Two-electron density-matrix bounds for singlet PdC at 2.1 Å, (14e, 10o)

The bond is stretched from 1.72 to 2.1 Å. H is the Coulomb Hamiltonian of 14 electrons in the 10 natural orbitals of a ¹A₁ CASSCF/def2-SVP (core potential on Pd) solution, with 5 inner orbitals (3 a₁, 1 b₁, 1 b₂) kept full. This finite model is defined by its integrals in double precision, and its lower bounds say nothing about the continuum.

Orbitals (C2v labels; main atomic weights):
1 (a₁), 2 (a₂): Pd 4dδ
3 (a₁): Pd 4dσ
4 (a₁): C 2sσ
5 (a₁): σ; C 2p 73%, Pd 5s 16%
6 (b₁), 7 (b₂): π; Pd 4d 84%, C 2p 16%
8 (b₁), 9 (b₂): π*; C 2p 82%, Pd 4d 16%
10 (a₁): σ*; Pd 5s 52%, C 2p 25%, non-valence 16%

The determinant Φ with occupations |2222222000⟩ lies at −164.5532 hartree. E is H's lowest singlet eigenvalue, in millihartree (mEh) from there, and −E will be called the correlation energy. How closely does each positivity condition bound E, and what does it forbid?

Energy bounds are rounded outwards (lower ones down, upper ones up). The gaps and percentages that follow come from the printed numbers, and are rounded down where marked ≥.

⟨H⟩ is linear in the one- and two-electron density matrices (the moments), so its minimum under conditions that every state obeys is a lower bound, here certified in interval arithmetic. The minimizing moments are called the optimum. With annihilators a, occupations n = a†a and their total N, ⟨B†B⟩ ≥ 0 for any linear combination B of monomials aa (D), a†a† (Q) or a†a (G). For aaa (T1) or a†aa (T2), the three-electron terms cancel in ⟨B†B + BB†⟩ ≥ 0. The moments are spin-invariant, and obey the sum rules ⟨X(N − 14)⟩ = ⟨XS_z⟩ = 0 for X = 1 or a†a. So the 14 electrons form 28 singlet and 63 triplet pairs, and the 6 holes 6 and 9. The 755 distinct moments fill blocks of these sizes.
operators | A₁ | A₂ | B₁ | B₂
D, Q, spin 0 | 22 | 9 | 12 | 12
D, Q, spin 1 | 12 | 9 | 12 | 12
G, spin 0 | 34 | 18 | 24 | 24
G, spin 1 | 34 | 18 | 24 | 24
T1, spin 1/2 | 93 | 73 | 82 | 82
T1, spin 3/2 | 24 | 32 | 32 | 32
T2, spin 1/2 | 284 | 220 | 248 | 248
T2, spin 3/2 | 117 | 105 | 114 | 114

H couples Φ by V = 198 mEh to a function with occupations |2222211110⟩ that lies Δ = 794 above it, so those two alone reach about Δ/2 − √(V² + Δ²/4) = −47. Full CI (1,308 ¹A₁ functions) gives a state Ψ with the leading weights |2222222000⟩ 0.786, |2222211110⟩ 0.048, |2222202200⟩ 0.023, |2222220020⟩ 0.023, |2222112101⟩ 0.016, |2222121011⟩ 0.016 and occupations 1.998, 1.998, 1.988, 1.963, 1.906, 1.841, 1.841, 0.180, 0.180, 0.104. Another singlet lies only about 32 mEh higher, so an optimum may resemble a mixture of states more than Ψ. Ψ proves E ≤ −175.36 and is numerically exact, so a lower bound's gap to that is its own slack. Among cheaper upper bounds, CISD (76 functions) gives −136, CISDT (310 functions) gives −160.8 and CISDTQ (793 functions) gives −171.7.

In the ladder, Pauli caps each spin orbital at one electron. An eigenvalue is the least value of a condition's mean square over B with coefficients of norm 1, and the last column has those below −10⁻⁵ of the next two conditions, at each optimum.
conditions | E ≥ | gap | gap over −E | seconds | eigenvalues
D | −13492 | 13316.64 | 7594% | 0.4 | Q −6.0, G −42
D+Pauli | −11866 | 11690.64 | 6667% | 0.3 | Q −1.0, G −10
DQ | −1316 | 1140.64 | 650% | 0.4 | G −1.7, T1 −0.49
DG | −279.1 | 103.74 | 59% | 0.5 | Q −0.36, T1 −0.29
DQG | −197.7 | 22.34 | 13% | 0.7 | T1 −0.026, T2 −0.035
DQG+T1 | −193.78 | 18.42 | 11% | 1.5 | T2 −0.021
DQG+T2 | −178.97 | 3.61 | 2.1% | 11 | T1 −0.00042
DQG+T1+T2 | −178.96 | 3.60 | 2.1% | 12 | –

D alone lets orbital 3 [Pd 4dσ] hold 5.89 electrons, and Pauli closes 12% of the D gap.

The D+Pauli optimum violates Q, for example on orbital 4 [C 2sσ]. For B = a†₄↑a†₄↓, B†B = (1−n₄↑)(1−n₄↓) = 1 − n₄↑ − n₄↓ + n₄↑n₄↓ has the mean 0.017 in Ψ, but −0.910 in that optimum. In all, Q closes 90% of the D+Pauli gap. Imposing this inequality alone gives E ≥ −11548, or 3.0% of the gain from Q.

The DQ optimum violates G, for example on orbitals 6, 7 [π] and 8, 9 [π*]. Take B₁ = a†₆↑a₈↑ and B₂ = a†₇↓a₉↓.
rounded mean of | Ψ | DQ
B₁†B₁ = (1−n₆↑)n₈↑ = n₈↑ − n₆↑n₈↑ | 0.077 | 0.149
B₂†B₂ = (1−n₇↓)n₉↓ = n₉↓ − n₇↓n₉↓ | 0.077 | 0.149
B₁†B₂ = a†₈↑a₆↑a†₇↓a₉↓ = −a†₇↓a†₈↑a₉↓a₆↑ | −0.046 | 0.534
In the last column the cross term's size exceeds the Cauchy–Schwarz limit √(0.149×0.149) = 0.149. For B = B₁ − B₂, ⟨B†B⟩ = 0.149 + 0.149 − 2×0.534 = −0.770, against 0.246 in Ψ. In all, G closes 98% of the DQ gap. Imposing this 2×2 block alone gains next to nothing. All of G on these 4 orbitals gives E ≥ −1303, or 1.2% of the gain from G.

The DG optimum violates Q, for example on orbital 1 [Pd 4dδ]. For B = a†₁↑a†₁↓, B†B = (1−n₁↑)(1−n₁↓) = 1 − n₁↑ − n₁↓ + n₁↑n₁↓ has the rounded mean 0.000 in Ψ, but −0.062 in that optimum. In all, Q closes 78% of the DG gap. Imposing this inequality alone gives E ≥ −277.3, or 2.2% of the gain from Q.

The DQG optimum violates T1, for example on orbitals 4 [C 2sσ], 6, 7 [π] and 8, 9 [π*]. Take B₁ = a₇↑a₆↑a₄↓ and B₂ = a₉↑a₈↑a₄↓ (braces are anticommutators).
rounded mean of | Ψ | DQG
{B₁†, B₁} = n₄↓n₆↑n₇↑ + (1−n₄↓)(1−n₆↑)(1−n₇↑) = 1 − n₄↓ − n₆↑ − n₇↑ + n₄↓n₆↑ + n₄↓n₇↑ + n₆↑n₇↑ | 0.844 | 0.827
{B₂†, B₂} = n₄↓n₈↑n₉↑ + (1−n₄↓)(1−n₈↑)(1−n₉↑) | 0.021 | −0.003
{B₁†, B₂} = [n₄↓ + (1−n₄↓)]a†₆↑a†₇↑a₉↑a₈↑ = a†₆↑a†₇↑a₉↑a₈↑ | 0.083 | 0.081
The last column's −0.003 for B₂ is already impossible, and the cross term makes it worse. For B = B₁ − 6B₂, ⟨B†B + BB†⟩ = 0.827 − 36×0.003 − 12×0.081 = −0.253, against 0.604 in Ψ. In all, T1 closes 18% of the DQG gap. Imposing this 2×2 block alone gives E ≥ −197.4, or 7.7% of the gain from T1. All of T1 on these 5 orbitals gives E ≥ −196.7, or 26% of that gain.

The DQG optimum violates T2, for example on orbitals 5 [σ], 8 [π*] and 10 [σ*]. Take B₁ = a†₈↓a₁₀↑a₅↓ and B₂ = a†₈↑a₁₀↑a₅↑.
rounded mean of | Ψ | DQG
{B₁†, B₁} = n₅↓(1−n₈↓)n₁₀↑ + (1−n₅↓)n₈↓(1−n₁₀↑) = n₈↓ − n₅↓n₈↓ + n₅↓n₁₀↑ − n₈↓n₁₀↑ | 0.022 | 0.009
{B₂†, B₂} = n₅↑(1−n₈↑)n₁₀↑ + (1−n₅↑)n₈↑(1−n₁₀↑) | 0.012 | 0.000
{B₁†, B₂} = −[n₁₀↑ + (1−n₁₀↑)]a†₅↓a†₈↑a₈↓a₅↑ = −a†₅↓a†₈↑a₈↓a₅↑ | −0.003 | −0.009
In the last column B₂ has a mean square of about zero, which by Cauchy–Schwarz leaves no room for such a cross term. For B = B₁ + B₂, ⟨B†B + BB†⟩ = 0.009 + 0.000 − 2×0.009 = −0.009, against 0.028 in Ψ. In all, T2 closes 84% of the DQG gap. Imposing this 2×2 block alone gains next to nothing. All of T2 on these 3 orbitals gains next to nothing.

The DQG+T1 optimum violates T2, for example on orbitals 4 [C 2sσ], 6 [π] and 8 [π*]. Take B₁ = a†₄↓a₆↓a₄↑ and B₂ = a†₄↓a₈↓a₄↑.
rounded mean of | Ψ | DQG+T1
{B₁†, B₁} = n₄↑(1−n₄↓)n₆↓ + (1−n₄↑)n₄↓(1−n₆↓) = n₄↓ − n₄↑n₄↓ + n₄↑n₆↓ − n₄↓n₆↓ | 0.0016 | 0.0029
{B₂†, B₂} = n₄↑(1−n₄↓)n₈↓ + (1−n₄↑)n₄↓(1−n₈↓) | 0.0016 | −0.0003
{B₁†, B₂} = [n₄↑(1−n₄↓) − (1−n₄↑)n₄↓]a†₆↓a₈↓ = (n₄↑ − n₄↓)a†₆↓a₈↓ | 0.0000 | 0.0030
The last column's −0.0003 for B₂ is already impossible, and the cross term makes it worse. For B = B₁ − B₂, ⟨B†B + BB†⟩ = 0.0029 − 0.0003 − 2×0.0030 = −0.0034, against 0.0032 in Ψ. In all, T2 closes 80% of the DQG+T1 gap. Imposing this 2×2 block alone gives E ≥ −193.63, or 1.0% of the gain from T2. All of T2 on these 3 orbitals gives E ≥ −193.47, or 2.1% of that gain.

The optima's moments, here and above, are uncertified. In this selection, n with no arrow counts both spins, and S is an orbital's spin.
rounded mean of | Ψ | DQG+T1+T2 | DQG+T1 | DQG | DQ
n₁, n₂ | 1.998 | 1.997 | 1.992 | 1.995 | 1.697
n₃ | 1.988 | 1.979 | 1.937 | 1.943 | 1.539
n₄ | 1.963 | 1.962 | 1.952 | 1.942 | 1.941
n₅ | 1.906 | 1.889 | 1.841 | 1.847 | 1.339
n₆, n₇ | 1.841 | 1.832 | 1.821 | 1.822 | 1.296
n₈, n₉ | 0.180 | 0.196 | 0.252 | 0.246 | 1.013
n₁₀ | 0.104 | 0.120 | 0.140 | 0.141 | 1.170
a†₁₀↑a†₁₀↓a₅↓a₅↑ | −0.138 | −0.142 | −0.157 | −0.164 | −0.157
a†₈↑a†₈↓a₆↓a₆↑ | −0.137 | −0.140 | −0.167 | −0.164 | −0.073
a†₈↑a†₈↓a₄↓a₄↑ | −0.080 | −0.080 | −0.089 | −0.097 | −0.002
S₆·S₈ | −0.060 | −0.061 | −0.048 | −0.043 | 0.099
S₅·S₁₀ | −0.022 | −0.024 | −0.032 | −0.030 | −0.040

So −178.96 ≤ E ≤ −175.36. CISD provably holds at least 136/197.7 ≥ 68.7% of the correlation energy by DQG, and 136/178.96 ≥ 75.9% by DQG+T1+T2.